A lower bound from overlapping impurity models for an open sawtooth chain of 4 triangles in the attractive Hubbard model

The nine sites have one orbital each, and the 12 bonds are 1–2–3–4–5, 1–6, 2–6, 2–7, 3–7, 3–8, 4–8, 4–9 and 5–9. The Hamiltonian is H = −t Σ hᵢⱼ + U Σ nᵢ↑nᵢ↓, where hᵢⱼ = Σσ (c†ᵢσ cⱼσ + h.c.) hops along a bond. Here t = 1 and U = −2, so energies are in units of t.

We bound E₀, the lowest energy of this finite lattice model with 10 electrons, by writing H as small impurity models plus free electrons.

Bounds are rounded outwards (lower ones down, upper ones up, after a tiny safety margin that can shift even round values). Gaps and their percentages come from the printed numbers.

The one-electron levels are −2.947, −2.170, −1.159, −0.311, 1 (twice), 1.286, 1.481 and 1.821, so 10 free electrons leave an open shell, with two in the two orbitals at 1. The best determinant found gives −17.565 and a Lanczos vector of spin 0 over 15,876 determinants gives E₀ ≤ −17.973. The difference, 0.408, serves as the correlation energy.

Let P be the spin-summed density matrix of free electrons at a temperature τ. For τ = 1, the best of seven tried for single sites, the chemical potential is 0.51 and the occupations, each rounded from its full value, are 1.94, 1.87, 1.68, 1.39, 0.76 (×2), 0.63, 0.55 and 0.42. In P, site i is tied to just one other orbital, its bath fᵢ ∝ Σ Pᵢⱼcⱼ over j ≠ i. Since −2n↑n↓ = −(n − 1)² − (n − 1), we take from H, for each site, the two-orbital piece −(nᵢ − 1)² − vΣσ(c†ᵢσfᵢσ + h.c.) + a(nᵢ − 1) + b(Σσ f†ᵢσfᵢσ − 1), with fᵢ normalized. What remains has no interaction, and the lowest energies of all the parts add up to a lower bound, although the fᵢ overlap. A piece's lowest energy is taken over all electron numbers. Below, fᵢ is row i of 100P, rounded and without its smallest entries, for the first of the equivalent sites; v, a and b are tuned; and the slack is the piece's mean in the symmetry-averaged trial state less its bound.

sites | fᵢ ∝ | v | a | b | energy ≥ | slack
1, 5, 6, 9 | 38c₆ + 34c₂ − 6c₇ − 5c₃ | 0.51 | −0.32 | −0.31 | −1.6361 | 0.050
2, 4 | 35c₇ + 34c₁ + 34c₆ + 31c₃ − 5c₈ − 4c₄ | 0.84 | −0.09 | −0.43 | −2.3101 | 0.064
3 | 35c₇ + 35c₈ + 31c₂ + 31c₄ − 5c₁ − 5c₅ − 5c₆ − 5c₉ | 0.91 | −0.15 | −0.51 | −2.4447 | 0.068
7, 8 | 35c₂ + 35c₃ − 6c₁ − 6c₆ − 6c₈ − 5c₄ | 0.59 | −0.44 | −0.35 | −1.7901 | 0.040

The 9 pieces add up to at least −17.1895. H's one-body matrix less theirs has eigenvalues e = 0.152, 0.378, 0.737 (twice), 0.740, 0.744, 0.746, 0.768 and 0.799, and the remainder is Σ e(n − 1) over those orbitals, plus (U/2)(10 − 9) = −1. With 10 electrons Σ e(n − 1) is at least −0.314, so E₀ ≥ −1 − 0.314 − 17.1895 = −18.5035. The 9 pieces' slacks add up to 0.476, which is 90% of the 0.5305 between this and the upper bound.

With P unrounded, τ sets how far the baths reach. A piece can also be a bond with its baths (orthogonalized to it and each other), any one-body terms and tuned shares of U. Each bound is found and verified in about 0.1 s for sites and 0.4 s for bonds, and gaps are shares of the correlation energy.

τ | neighbours' share of Σ Pᵢⱼ², i ≠ j | E₀ ≥ from 9 sites | gap | E₀ ≥ from 12 bonds | gap
0.1 | 85% | −18.685 | 175% | −18.146 | 42%
0.2 | 85% | −18.647 | 165% | −18.150 | 43%
0.3 | 87% | −18.606 | 155% | −18.150 | 43%
0.5 | 91% | −18.534 | 138% | −18.147 | 43%
0.7 | 94% | −18.493 | 127% | −18.151 | 44%
1 | 97% | −18.481 | 125% | −18.157 | 45%
2 | 99.6% | −18.525 | 135% | −18.177 | 50%

At τ = 0.1, the 16 connected triples with their baths (up to six orbitals, 19 s) give E₀ ≥ −18.034, a gap of 15%. Without baths, the bounds and gaps are −21.176 (785%) for sites, −20.462 (610%) for bonds, −18.872 (220%) for triples and −18.439 (114%) for connected sets of four. At best, −18.034 ≤ E₀ ≤ −17.973. At other U, the best of those temperatures give:

U | best determinant | E₀ ≤ | τ | E₀ ≥ from sites | gap | τ | E₀ ≥ from bonds | gap
−0.5 | −12.7497 | −12.7767 | 0.5 | −12.9147 | 511% | 0.1 | −12.7961 | 72%
−1 | −14.337 | −14.444 | 0.7 | −14.714 | 252% | 0.1 | −14.503 | 55%
−4 | −24.498 | −25.758 | 2 | −26.607 | 67% | 2 | −26.108 | 28%
−8 | −42.140 | −43.405 | 2 | −44.445 | 82% | 2 | −43.786 | 30%